Six quantum particles joined as a network of 6 bonds: bounds from springs

Six distinguishable particles of mass 1, except that number 6 has mass 4, move in the three-dimensional continuum at zero total momentum. They are bonded along 12, 16, 23, 34, 45, 56, and H = Σpᵢ²/2mᵢ + Σ_bonds v(r), with ħ = 1. Bound the ground-state energy E for v = √r and v = r³.

Bounds are rounded outwards (lower ones down, upper ones up), and the constants in their formulas in the safe direction. Percentages come from the printed numbers.

If the kinetic energy is at least Σap², with each p conjugate to its bond, then E is at least the sum of the lowest levels e(a) of ap² + v. The naive split divides each particle's 1/2m equally among its bonds. Any springs kr²/2 on the bonds give a split that wastes nothing: if their ground state has ⟨r²⟩ = (3/2)D on a bond, then a = kD²/2 and p = Σₗ⟨rₗ·r⟩pₗ/⟨r²⟩ (optimized Hall–Post). In the tables D, a and e are rounded down in turn, and sums count each bond of a row. For k = 1 the normal modes' z = ω² solve (z − 1)(z − 3)(2z³ − 13z² + 23z − 9) = 0, and are 0.545, 1, 2.20, 3, 3.76, so Σω = ΣD ≈ 6.89.
bonds | naive a | D | a
12, 45 | 1/4 + 1/4 = 1/2 | 1.231993 | 0.758903
16, 56 | 1/4 + 1/16 = 5/16 | 0.970302 | 0.470742
23, 34 | 1/4 + 1/4 = 1/2 | 1.243226 | 0.772805

For v = √r, scaling gives e(a) ≥ 1.83339 a^(1/5). The best springs obey k ∝ 1/D^(3/4), solved by iteration (0.04 s) and rounded.
bond | naive e | e at k = 1 | tuned k | D | a | e
12 (×2) | 1.596 | 1.73497 | 0.78 | 1.37697 | 0.73945 | 1.72598
16 (×2) | 1.452 | 1.57692 | 1 | 0.99134 | 0.49137 | 1.59051
23 (×2) | 1.596 | 1.74128 | 0.77 | 1.40935 | 0.76471 | 1.73761
Summing over bonds gives E ≥ 9.288 (naive), 10.10634 (k = 1) and 10.10820 (tuned k). Parabolas α + 0.205 kr²/2 that touch v lie above it, so envelope theory gives Σα + (3/2)Σω ≤ 6.416 + 9.452 × √0.205, and E ≤ 10.696. A Gaussian with variances sD has ⟨H⟩ ≤ 2.3630/s + 7.8206 s^(1/4), so E ≤ 10.154 at s = 1.16. Write it as exp(−ρ²/4s). Any function of this hyperradius ρ sees at most −0.63014∇² + 4.0245 √ρ in 15 dimensions, the operator that reproduces those terms, so E ≤ 10.143. A sum of 50 Gaussians reaches 10.119 (14 s).
Thus 10.10820 ≤ E ≤ 10.119. Relative to the best upper bound, the three splits fall short by 8.2%, 0.13% and 0.11%, and the envelope misses by 5.7%. Tuning the springs closes 15% of the gap left at k = 1.

For v = r³, scaling gives e(a) ≥ 3.45056 a^(3/5). The best springs obey k ∝ √D, solved by iteration (0.04 s) and rounded.
bond | naive e | e at k = 1 | tuned k | D | a | e
12 (×2) | 2.276 | 2.92416 | 1 | 1.238854 | 0.767379 | 2.94371
16 (×2) | 1.717 | 2.19563 | 0.9 | 1.012796 | 0.461590 | 2.16991
23 (×2) | 2.276 | 2.95618 | 1 | 1.245598 | 0.775757 | 2.96295
Summing over bonds gives E ≥ 12.538 (naive), 16.15194 (k = 1) and 16.15314 (tuned k). Parabolas α + 3.09 kr²/2 that touch v lie below it, so envelope theory gives Σα + (3/2)Σω ≥ −2.983 + 10.187 × √3.09, and E ≥ 14.924. A Gaussian with variances sD has ⟨H⟩ ≤ 2.5470/s + 48.363 s^(3/2), so E ≤ 16.2072 at s = 0.262. Functions of its hyperradius see at most −0.67920∇² + 0.79357 ρ³ in 15 dimensions, so E ≤ 16.1914. A sum of 50 Gaussians reaches 16.1631 (7.6 s).
Thus 16.15314 ≤ E ≤ 16.1631. Relative to the best upper bound, the three splits fall short by 22%, 0.069% and 0.062%, and the envelope misses by 7.7%. Tuning the springs closes 11% of the gap left at k = 1.